Be³⁺ in an octant of a ball with a harmonic potential and a Robin wall: local-energy bounds

In atomic units, H = −½∇² − 4/r + 32r² acts in the 3D continuum region r < 0.5, 0 < θ < π/2, 0 < φ < π/2, with ∂ψ/∂r = −½ψ at r = 0.5 and ψ = 0 on the flat part of the boundary. Bound E, the lowest level with the angular factor sin²θ cos θ sin 2φ, from both sides. Levels are counted within that sector.

Bounds are rounded outwards (lower ones down, upper ones up). Gaps come from the printed numbers.

The angular factor is an eigenfunction of the angular Laplacian with eigenvalue −12. Put r = ½x and write the radial function as r³ f(x). On 0 < x < 1,
  Hf = [−2x f″ − 16f′ − (8 − 8x³)f]/x.
The boundary condition is f′(1) = −(13/4)f(1). If f > 0 inside, E lies between the extremes of the local energy e = Hf/f (Barta). For e to stay finite, f needs f′(0) = −½f(0) (the cusp).

Degree 2 allows:
  f = 14 − 7x − 3x²,
  f′ = −7 − 6x,
  f″ = −6,
  x·Hf = 164x + 24x² + 112x³ − 56x⁴ − 24x⁵,
  e = (164 + 24x + 112x² − 56x³ − 24x⁴)/(14 − 7x − 3x²).
Expand both polynomials in x^j(1 − x)^(4 − j):
j | numerator | denominator | ratio
0 | 164 | 14 | 11.7
1 | 680 | 49 | 13.9
2 | 1168 | 60 | 19.5
3 | 896 | 29 | 30.9
4 | 220 | 4 | 55.0
The denominators are positive, so f has no other zero and e is a weighted mean of the ratios. Rows 0 and 4 prove 11.7 ≤ E ≤ 55.0.

Degree 6 does better:
  f = 68 − 34x − 66x² + 28x³ + 45x⁴ − 37x⁵ + 8x⁶,
  f′ = −34 − 132x + 84x² + 180x³ − 185x⁴ + 48x⁵,
  f″ = −132 + 168x + 540x² − 740x³ + 240x⁴,
  x·Hf = 2648x − 1152x² − 3640x³ + 3808x⁴ − 1480x⁵ + 160x⁶ + 360x⁷ − 296x⁸ + 64x⁹,
  e = (2648 − 1152x − 3640x² + 3808x³ − 1480x⁴ + 160x⁵ + 360x⁶ − 296x⁷ + 64x⁸)/(68 − 34x − 66x² + 28x³ + 45x⁴ − 37x⁵ + 8x⁶).
Expand both polynomials in x^j(1 − x)^(8 − j):
j | numerator | denominator | ratio
0 | 2648 | 68 | 38.941
1 | 20032 | 510 | 39.278
2 | 62440 | 1600 | 39.025
3 | 106064 | 2726 | 38.908
4 | 108000 | 2765 | 39.060
5 | 67488 | 1721 | 39.214
6 | 25392 | 647 | 39.246
7 | 5304 | 135 | 39.289
8 | 472 | 12 | 39.333
Rows 3 and 8, rounded outwards, prove 38.908 ≤ E ≤ 39.334.

The next level in the sector is Δ ≈ 99.2 higher. Polynomials fitted to flatten e about a numerical solution's energy, checked exactly, give:
degree | lower | upper | gap/Δ | seconds
4 | 37.4 | 41.2 | 0.038 | 0.007
6 | 39.214 | 39.291 | 7.8e-4 | 0.01
8 | 39.25266 | 39.25362 | 9.7e-6 | 0.02
10 | 39.2531348 | 39.2531397 | 4.9e-8 | 0.02

At E ≈ 39.25 the eigenfunction's series begins 1 − 0.5x − 0.979x² + 0.458x³ + 0.486x⁴ − 0.215x⁵, and f/68 begins 1 − 0.5x − 0.971x² + 0.412x³ + 0.662x⁴ − 0.544x⁵. The printed f of degree 6 has ⟨r⟩ ≈ 0.4210, against 0.4209 for the eigenfunction (both uncertified). Its bounds are 0.0043 Δ apart, while its mean energy is only 4.2e-7 Δ above E (from unrounded values).

Local-energy bounds on the same level as the outer wall moves:
outer wall's r | lower | upper
0.35 | 75.661 | 75.662
0.45 | 46.927 | 46.928
0.5 | 39.253 | 39.254
0.65 | 28.150 | 28.151